Quantum Max Cut on a graph with 7 vertices and 16 edges

On 7 qubits, hᵢⱼ = (1 − SWAPᵢⱼ)/2 projects on a singlet. Bound the top eigenvalue λ of Σ hᵢⱼ over the 16 edges 1–2, 1–6, 2–3, 2–4, 2–6, 2–7, 3–4, 3–5, 3–6, 3–7, 4–5, 4–6, 4–7, 5–6, 5–7, 6–7.

Bounds are rounded outwards (lower ones down, upper ones up). Percentages come from the printed bounds, and the share of λ that the matching achieves is rounded down.

Any state's score bounds λ from below. A maximum cut, {1,3,4,7} | {2,5,6}, misses 2–6, 3–4, 3–7, 4–7, 5–6, and scores 11/2 as a product state. Singlets on the matching 2–7, 3–5, 4–6 leave 1/4 on the other edges, and score 3 + 13/4 = 6.25.

From above, a star of d edges has Σh ≤ (d+1)/2, so the positive parts of 2⟨h⟩ − 1 form a fractional matching. Its dual, yᵢ + yⱼ ≥ 1 with y = 1/2 on every vertex, gives λ ≤ (16 + 3.5)/2 = 9.75.

Squares of Hermitian operators are nonnegative, and expand by h² = h and {hᵢⱼ, hᵢₖ} = (hᵢⱼ + hᵢₖ − hⱼₖ)/2. Images are under the 6 symmetries generated by (4 7) and (3 4).
  (7 − 3(h₁₂ + h₂₃ + h₂₄ + h₂₇) − 2h₂₆)² = 49 − 16.5(h₁₂ + h₂₃ + h₂₄ + h₂₇) − 12h₂₆ − 4.5(h₁₃ + h₁₄ + h₁₇ + h₃₄ + h₃₇ + h₄₇) − 3(h₁₆ + h₃₆ + h₄₆ + h₆₇), weight 30
  (8 − 4(h₂₃ + h₃₄ + h₃₅ + h₃₇) − 3h₃₆)² = 64 − 18(h₂₃ + h₃₄ + h₃₅ + h₃₇) − 15h₃₆ − 8(h₂₄ + h₂₅ + h₂₇ + h₄₅ + h₄₇ + h₅₇) − 6(h₂₆ + h₄₆ + h₅₆ + h₆₇), weight 13, 3 images
  (2 − (h₃₅ + h₄₅ + h₅₆ + h₅₇))² = 4 − 1.5(h₃₅ + h₄₅ + h₅₆ + h₅₇) − 0.5(h₃₄ + h₃₆ + h₃₇ + h₄₆ + h₄₇ + h₆₇), weight 286
  (10 − 5h₁₆ − 4(h₃₆ + h₄₆ + h₆₇) − 3h₅₆)² = 100 − 37.5h₁₆ − 32(h₃₆ + h₄₆ + h₆₇) − 25.5h₅₆ − 10(h₁₃ + h₁₄ + h₁₇) − 7.5h₁₅ − 8(h₃₄ + h₃₇ + h₄₇) − 6(h₃₅ + h₄₅ + h₅₇), weight 11
  (3 − 2(h₁₂ + h₁₆ + h₂₆))² = 9 − 6(h₁₂ + h₁₆ + h₂₆), weight 72
The weighted sum is ≥ 0, with constant 30×49 + 3×13×64 + 286×4 + 11×100 + 72×9 = 6858. Dropping non-edges, each coefficient of −h should reach 937:
  1–2: 30×16.5 + 72×6 = 927, short by 10
  1–6: 30×3 + 11×37.5 + 72×6 = 934.5, short by 2.5
  2–3, 2–4, 2–7: 30×16.5 + 13×18 + 2×13×8 = 937
  2–6: 30×12 + 3×13×6 + 72×6 = 1026
  3–4, 3–7, 4–7: 30×4.5 + 2×13×18 + 13×8 + 286×0.5 + 11×8 = 938
  3–5, 4–5, 5–7: 13×18 + 2×13×8 + 286×1.5 + 11×6 = 937
  3–6, 4–6, 6–7: 30×3 + 13×15 + 2×13×6 + 286×0.5 + 11×32 = 936, short by 1 each
  5–6: 3×13×6 + 286×1.5 + 11×25.5 = 943.5
Since h ≤ 1, λ ≤ (6858 + 15.5)/937 < 7.3357.

Diagonalization certifies 6.97299 ≤ λ ≤ 6.97300. Measured from the lower end, the stars are 40% off and these squares 5.2%. At level k of a hierarchy, a semidefinite program finds the best sum of squares of degree-k polynomials in Paulis or swaps:
  Pauli level 1 (11 moments): λ ≤ 8.5001, 22% off
  swap level 1 (42 moments): λ ≤ 7.0442, 1.0% off
  Pauli level 2 (42 moments): λ ≤ 7.0202, 0.68% off
  swap level 2 (67 moments, 0.4 s): λ ≤ 6.97300, <0.001% off

Uncertified ⟨h⟩ at swap level 1 (in brackets, the top eigenstate), for one edge of each symmetry class: 0.67 (0.62) on 1–2, 0.73 (0.69) on 1–6, 0.54 (0.62) on 2–3, 0.03 (0.002) on 2–6, 0.21 (0.00) on 3–4, 0.59 (0.66) on 3–5, 0.49 (0.59) on 3–6, 0.13 (0.03) on 5–6. The relaxation puts 7.740 on the 21 pairs within {1…7}, where a total spin ≥ 1/2 allows (7 − 1)(7 + 3)/8 = 7.5. That constraint alone gives 6.97300, closing over 99% of the gap. Summed before rounding, the relaxation puts 4.019 on 2–3, 2–4, 2–7, 3–4, 3–5, 3–7, 4–5, 4–7, 5–7, whose top eigenvalue is ≈ 4.000. That constraint alone gives 7.0436, closing 1% of the gap.

Total spin 7/2 scores 0. For each lower total spin S, the top eigenvalue, and its bound from swap level 1 with ⟨hS²⟩ = S(S+1)⟨h⟩ imposed:
  S = 5/2, irrep [6,1], dimension 7 − 1 = 6: 3.5; bound 3.501
  S = 3/2, irrep [5,2], dimension 21 − 7 = 14: x/2 ≈ 5.757, where x³ − 28x² + 256x − 762 = 0; bound 5.758
  S = 1/2, irrep [4,3], dimension 35 − 21 = 14: x/2 ≈ 6.973, where x³ − 33x² + 355x − 1245 = 0; bound 6.973
Only S = 1/2 has a bound reaching λ.

By the printed squares alone, the matching achieves 6.25/7.3357 ≥ 85.1% of λ.